Counting the bound states of the Woods–Saxon well of radius 1

In the continuum in three dimensions, H = −∇² + V(r) (ħ = 1, mass ½), with V(r) = −80/(1 + e^(r − 1)). For E = 0, −9 and −20, limit the number N(ℓ) of levels below E with angular momentum ℓ, and the total Σ(2ℓ + 1)N(ℓ).

Limits and their constants are rounded outwards to the digits shown (lower ones down, upper ones up), before being turned into whole counts. The tables' limits and the percentages come from the printed numbers.

In t = ln r, N(ℓ) counts the levels of −d²/dt² − q below −λ², where λ = ℓ + ½ and q = r²(E − V). At E = 0, q = 80r²/(1 + e^(r − 1)), which peaks at r ≈ 2.5. As q ≤ 91.25 ≤ 10.5², only ℓ ≤ 9 can count (Hardy). Each nodal interval needs its own share of ∫q₊^p dt, where q₊ = max(q, 0) (Bargmann for p = 1, otherwise Glaser–Martin–Grosse–Thirring):
∫q₊ dt ≈ 144.503, times 1/2, gives N ≤ 72.26/λ
∫q₊² dt ≈ 8987.9, times 3/16, gives N ≤ 1686/λ³
∫q₊⁴ dt ≈ 5.1868×10⁷, times 945/8192, gives N ≤ 5984000/λ⁷
∫√q₊ dt ≈ 22.799, times 2/π, gives N ≤ 14.52, as V is monotonic (Calogero–Cohn)
Solvable wells in t, with y ∝ r^b, give both limits. Morse's c + A(2y − y²) has ⌈(√A − √(λ² − c))/|b| − ½⌉ levels. Pöschl and Teller's c + Ay/(1 + y)² has ⌈(√(A + b²/4) − 2√(λ² − c))/b − ½⌉ levels. A negative count means none. Interval arithmetic proves:
(a) Aimed at ℓ = 6, y = √(r/2.5) allows q ≥ −283.72 + 370(2y − y²), so N ≥ ⌈37.970 − 2√(λ² + 283.72)⌉.
(b) Aimed at ℓ = 0, y = (r/3)^(5/4) allows q ≥ −3.85 + 78(2y − y²), so N ≥ ⌈6.565 − 4√(λ² + 3.85)/5⌉.
(c) Aimed at ℓ = 6, y = (r/2.4)^(5/2) allows q ≤ 10.29 + 328y/(1 + y)², so N ≤ ⌈6.762 − 4√(λ² − 10.29)/5⌉ for λ² > 10.29.
(d) Aimed at ℓ = 0, y = (r/2.3)² allows q ≤ 372y/(1 + y)², so N ≤ ⌈9.157 − λ⌉.
The table has the three integral limits that depend on λ, which are to be rounded down, and the lettered ones, which are to be rounded up. Then come the range that all the limits prove, Calogero and Cohn's included, and the true N from a validated node count.
ℓ | p=1 | p=2 | p=4 | (a) | (b) | (c) | (d) | proved | N
0 | 144.6 | 13500 | 766000000 | 4.26 | 4.94 | none | 8.66 | 5–9 | 7
1 | 48.2 | 500 | 351000 | 4.14 | 4.58 | none | 7.66 | 5–8 | 6
2 | 28.91 | 108 | 9810 | 3.91 | 4.02 | none | 6.66 | 5–7 | 6
3 | 20.7 | 39.4 | 931 | 3.56 | 3.35 | 5.65 | 5.66 | 4–6 | 5
4 | 16.1 | 18.6 | 161 | 3.10 | 2.63 | 4.24 | 4.66 | 4–5 | 4
5 | 13.2 | 10.2 | 39.4 | 2.53 | 1.89 | 3.19 | 3.66 | 3–4 | 3
6 | 11.2 | 6.14 | 12.3 | 1.86 | 1.13 | 2.24 | 2.66 | 2–3 | 3
7 | 9.64 | 3.997 | 4.49 | 1.09 | 0.36 | 1.34 | 1.66 | 2 | 2
8 | 8.51 | 2.75 | 1.87 | 0.23 | −0.42 | 0.47 | 0.66 | 1 | 1
9 | 7.61 | 1.97 | 0.86 | −0.71 | −1.20 | −0.39 | −0.34 | 0 | 0
The total, 245, is bracketed by 5 + 15 + 25 + 28 + 36 + 33 + 26 + 30 + 17 = 215 and 9 + 24 + 35 + 42 + 45 + 44 + 39 + 30 + 17 = 285. For ℓ ≤ 9, Bargmann alone allows 1402, and all the integrals 600. Numerically, as λ rises from ½, N drops at λ ≈ 1.244, 2.632, 3.958, 5.245, 6.503, 7.741 and 8.962. These have Σλ ≈ 36.285 and Σλ³ ≈ 1685.1, which are 50% and 99.9% of their Lieb–Thirring limits, 72.26 and 1686.

At E = −9, q = 80r²/(1 + e^(r − 1)) − 9r², which peaks at r ≈ 1.8 and vanishes at 3.07. As q ≤ 51.22 ≤ 7.5², only ℓ ≤ 6 can count. The integrals are about 63.112, 2220.2, 4066700 and 13.283, so N ≤ 31.56/λ, 416.3/λ³, 469200/λ⁷ and 8.46.
(a) Aimed at ℓ = 4, y = (r/1.8)^(5/4) allows q ≥ −18.6 + 68(2y − y²), so N ≥ ⌈6.096 − 4√(λ² + 18.6)/5⌉.
(b) Aimed at ℓ = 0, y = (r/1.9)^(3/2) allows q ≥ −2.42 + 50(2y − y²), so N ≥ ⌈4.214 − 2√(λ² + 2.42)/3⌉.
(c) Aimed at ℓ = 4, y = (r/1.7)³ allows q ≤ 6.89 + 184y/(1 + y)², so N ≤ ⌈4.050 − 2√(λ² − 6.89)/3⌉ for λ² > 6.89.
(d) Aimed at ℓ = 0, y = (r/1.4)^(5/2) allows q ≤ 0.14 + 256y/(1 + y)², so N ≤ ⌈5.920 − 4√(λ² − 0.14)/5⌉.
ℓ | p=1 | p=2 | p=4 | (a) | (b) | (c) | (d) | proved | N
0 | 63.2 | 3340 | 60100000 | 2.62 | 3.12 | none | 5.66 | 4–6 | 4
1 | 21.1 | 124 | 27500 | 2.44 | 2.77 | none | 4.76 | 3–5 | 3
2 | 12.7 | 26.7 | 769 | 2.10 | 2.25 | none | 3.95 | 3–4 | 3
3 | 9.02 | 9.71 | 72.93 | 1.65 | 1.66 | 2.51 | 3.14 | 2–3 | 2
4 | 7.02 | 4.57 | 12.6 | 1.10 | 1.03 | 1.62 | 2.34 | 2 | 2
5 | 5.74 | 2.51 | 3.09 | 0.50 | 0.40 | 0.83 | 1.54 | 1 | 1
6 | 4.86 | 1.52 | 0.96 | −0.15 | −0.25 | 0.09 | 0.73 | 0 | 0
The total, 71, is bracketed by 4 + 9 + 15 + 14 + 18 + 11 = 71 and 6 + 15 + 20 + 21 + 18 + 11 = 91.

At E = −20, q = 80r²/(1 + e^(r − 1)) − 20r², which peaks at r ≈ 1.3 and vanishes at 2.10. As q ≤ 23.83 ≤ 5.5², only ℓ ≤ 4 can count. The integrals are about 27.440, 444.00, 174710 and 8.5947, so N ≤ 13.72/λ, 83.25/λ³, 20160/λ⁷ and 5.48.
(a) Aimed at ℓ = 3, y = (r/1.3)^(5/4) allows q ≥ −13.3 + 36(2y − y²), so N ≥ ⌈4.300 − 4√(λ² + 13.3)/5⌉.
(b) Aimed at ℓ = 0, y = (r/1.3)^(3/2) allows q ≥ −1.21 + 20(2y − y²), so N ≥ ⌈2.481 − 2√(λ² + 1.21)/3⌉.
(c) Aimed at ℓ = 3, y = (r/1.3)⁴ allows q ≤ 8.34 + 64y/(1 + y)², so N ≤ ⌈1.562 − √(λ² − 8.34)/2⌉ for λ² > 8.34.
(d) Aimed at ℓ = 0, y = (r/1.1)^(5/2) allows q ≤ 0.11 + 108y/(1 + y)², so N ≤ ⌈3.687 − 4√(λ² − 0.11)/5⌉.
ℓ | p=1 | p=2 | p=4 | (a) | (b) | (c) | (d) | proved | N
0 | 27.5 | 666 | 2590000 | 1.35 | 1.67 | none | 3.39 | 2–4 | 2
1 | 9.15 | 24.7 | 1180 | 1.14 | 1.24 | none | 2.52 | 2–3 | 2
2 | 5.49 | 5.33 | 33.1 | 0.76 | 0.66 | none | 1.71 | 1–2 | 1
3 | 3.92 | 1.95 | 3.14 | 0.25 | 0.03 | 0.58 | 0.90 | 1 | 1
4 | 3.05 | 0.92 | 0.54 | −0.34 | −0.61 | −0.16 | 0.10 | 0 | 0
The total, 20, is bracketed by 2 + 6 + 5 + 7 = 20 and 4 + 9 + 10 + 7 = 30.